A one-dimensional cluster A₂B with contact forces

The real line holds two bosons A of mass 2 and one particle B of mass 1. H = Σpᵢ²/2mᵢ + Σgᵢⱼδ(xᵢ − xⱼ) over three pairs (ħ = 1), where g(AA) = −1 and g(AB) = −3. Is A₂B stable, and where is the bottom E of its spectrum?

Decimal bounds, including those on the margin of stability, are rounded outwards (lower ones down, upper ones up). Percentages come from the printed bounds.

A pair of reduced mass μ has the cusp exp(−κ|x|), with κ = −μg: κ(AA) = 1 × 1 = 1 and κ(AB) = 3 × 2/3 = 2. So A₂ is bound at −½ × 1 × 1 = −1/2 and AB is bound at −½ × 2 × 3 = −3.

Hall–Post: the internal kinetic energy is the sum of the pairs' relative ones with weights (mᵢ + mⱼ)/5, and each weight divides that pair's energy. That gives E ≥ −(1/2)/(4/5) − 2 × 3/(3/5) = −85/8 = −10.6250.

Barta: E is at least the least Hψ/ψ of any positive ψ. The product ψ of the three cusps cancels every δ, and decays in each gap at the rate a = Σκ of the pairs spanning it. With vᵢ = −∂ᵢ ln ψ/mᵢ, the two orderings up to reflection have
ordering | a | v | Hψ/ψ = −Σ½mv² | probability
AAB | 3, 4 | −3/2, −1/2, 4 | −9/4 − 1/4 − 8 = −21/2 | 3/5
ABA | 3, 3 | −3/2, 0, 3/2 | −9/4 − 9/4 = −9/2 | 2/5
The least value, in AAB, proves E ≥ −21/2 = −10.5000. The probabilities go as 1/Πa, halved for ABA with no separate mirror image, and averaging gives E ≤ −81/10 = −8.1000.

The v need not be a gradient. Squaring ∂ᵢ + mᵢvᵢ proves E ≥ −max Σ½mv² whenever the separation speeds of two neighbours, before and after their exchange, add up to at least −2g: 2 for AA and 6 for AB. The optimum rounds to this, with v reversed and negated in mirror images.
ordering | v | Σ½mv²
AAB | −1.39, −0.39, 3.56 | 8.421
ABA | −2.05, 0, 2.05 | 8.405
In AAB, for instance, AA has 2 × 1 = 2 and AB has 3.95 + 2.05 = 6 with ABA. Hence E ≥ −8.421.

For an upper bound, let the rate in a gap depend freely on the two groups that it separates: a = 3.3 for A–AB and 3.7 for B–A₂.
ordering | probability | v | Σ½mv² | contacts Σga
AAB | 0.6408 | −1.65, −0.2, 3.7 | 9.608 | −3.3 − 11.1 = −14.4
ABA | 0.3592 | −1.65, 0, 1.65 | 5.445 | −9.9 − 9.9 = −19.8
The unrounded entries give E ≤ −8.2275, and sums of 3, 8 and 24 such functions, with identical particles told apart and then symmetrized, give −8.2693, −8.2847 and −8.2864 (0.50 s).

Against E ≤ −8.2864, relative gaps are 28% for Hall–Post, 27% for Barta and 1.6% for the unrounded v, whose bound is −8.4162 (4 ms). Uncertified, the optimum's multipliers (and the trial state) give probability 0.697 (0.659) to AAB and 0.303 (0.341) to ABA, while ⟨δ⟩ is 1.94 (2.07) for AA and 2.48 (2.42) for AB.

Thresholds are −3 for A + AB and −1/2 for B + A₂. So A₂B is stable, by at least 5.2864 and at most 5.4162, against A + AB.